Magnetization steps of spins 1 on a cuboctahedron

All 12 sites have spin s = 1. H = Σ J Sᵢ·Sⱼ over 24 bonds:
J = 1 on the path 1–2–…–12, 1–3, 1–6, 1–7, 2–8, 2–9, 3–5, 4–9, 4–10, 5–11, 6–11, 7–12, 8–12, 10–12
Bound the lowest energy E(S) of each total spin. With M the total Sᶻ, which M are provably the ground state's in H − hM?

Bounds on E(S) are rounded outwards (lower ones down, upper ones up). Gaps, steps and percentages come from the printed numbers.

The polarized state has E(12) = 24×1 = 24. A magnon Σ uᵢS⁻ᵢ lowers this by ε if εuᵢ = Σⱼ J sⱼ(uᵢ − uⱼ). Here Σⱼ J sⱼ is 4 on every site, which leads to ε(ε − 2)³(ε − 4)³(ε − 6)⁵ = 0. The largest ε is 6 (5-fold). With each spin split into 2s spins 1/2, magnons are bosons whose hard cores and SᶻSᶻ repulsion (J > 0) only raise the energy, so E(12 − k) ≥ 24 − 6k, and ε is the saturation field. A mode with this ε has u = 1 on {1,8} and −1 on {2,7}, and 0 elsewhere. Another lives on {4,5,10,11}. No bond joins these sets, so the bound is attained for k ≤ 2, and M jumps by at least 2 at h = 6.

For S = 4, split H − 2M into solvable pieces and their symmetry images, whose minima add up to a lower bound. S(A) sums the spins on the sites A. M′ is a piece's own M:
  0.5 S(1,2,3)² − M′ is least at spin 0: 0.5×0 − 1×0 = 0 [8 images]
The pieces' fields total 2×1 = 2 on every site. Subtract the squares' s(s+1) terms, 24. The sum is −24, so at M = S, E(S) ≥ −24 + 2S.

A moment bound minimizes ⟨H⟩ requiring only ⟨O†O⟩ ≥ 0 for spin polynomials O of a given degree (at degree 3, scalars and vectors on connected sites), and that S² acts as S(S+1) in the moments used. From degree 2 it also uses two facts about a sector's lowest state: ⟨[H, Sᵢ·Sⱼ×Sₖ]⟩ = 0, and ⟨[O, [H, O]]⟩ ≥ 0 for O = Σ c Sᵢ·Sⱼ. At S = 4 the sizes are 4 (<0.1 s), 73 (<0.1 s) and 476 (0.6 s) moments. Certified bounds on E(S), with the pieces retuned for each S:
S | multiplets | magnons ≥ | pieces ≥ | degree 1 ≥ | degree 2 ≥ | degree 3 ≥ | trial ≤
11 | 11 | 18.000 | 18.000 | 8.999 | 17.448 | 17.903 | 18.000
10 | 66 | 12.000 | 12.000 | 3.499 | 11.410 | 11.861 | 12.000
9 | 274 | 6.000 | 6.000 | −1.501 | 5.887 | 6.279 | 6.482
8 | 869 | 0.000 | 0.000 | −6.001 | 0.887 | 1.294 | 1.779
7 | 2211 | −6.000 | −4.000 | −10.001 | −3.581 | −3.187 | −2.592
6 | 4642 | −12.000 | −8.000 | −13.501 | −7.508 | −7.140 | −6.656
5 | 8162 | −18.000 | −12.000 | −16.501 | −10.867 | −10.527 | −9.957
4 | 12,078 | −24.000 | −16.000 | −19.001 | −13.639 | −13.292 | −12.853
3 | 14,938 | −30.000 | −18.000 | −21.001 | −15.801 | −15.364 | −14.524
2 | 15,026 | −36.000 | −20.000 | −22.501 | −17.352 | −16.825 | −15.994
1 | 11,298 | −42.000 | −22.000 | −23.501 | −18.348 | −17.752 | −16.949
0 | 4213 | −48.000 | −24.000 | −24.001 | −18.816 | −18.171 | −17.620

Relative to the spectrum's width, about 24 + 17.62 = 41.62, the worst gaps to the trial energies are 73% for magnons (at S = 0), 15% for pieces (at S = 0), 22% for degree 1 (at S = 11), 3.4% for degree 2 (at S = 1) and 2.0% for degree 3 (at S = 3).

M = S is lowest wherever its trial energy − hS is below the lower bound − hS′ of every other spin S′. That proves these steps below saturation:
  M = 9 between h = 6.482 − 1.294 = 5.188 and 12 − 6.482 = 5.518
  M = 10 between h = 12 − 6.279 = 5.721 and 18 − 12 = 6
The widest of these, at 3/4 of the full M, spans 5.5% of the saturation field. The table leaves M = 0, 1, 2, 3, 4, 5, 6, 7 and 8 undecided.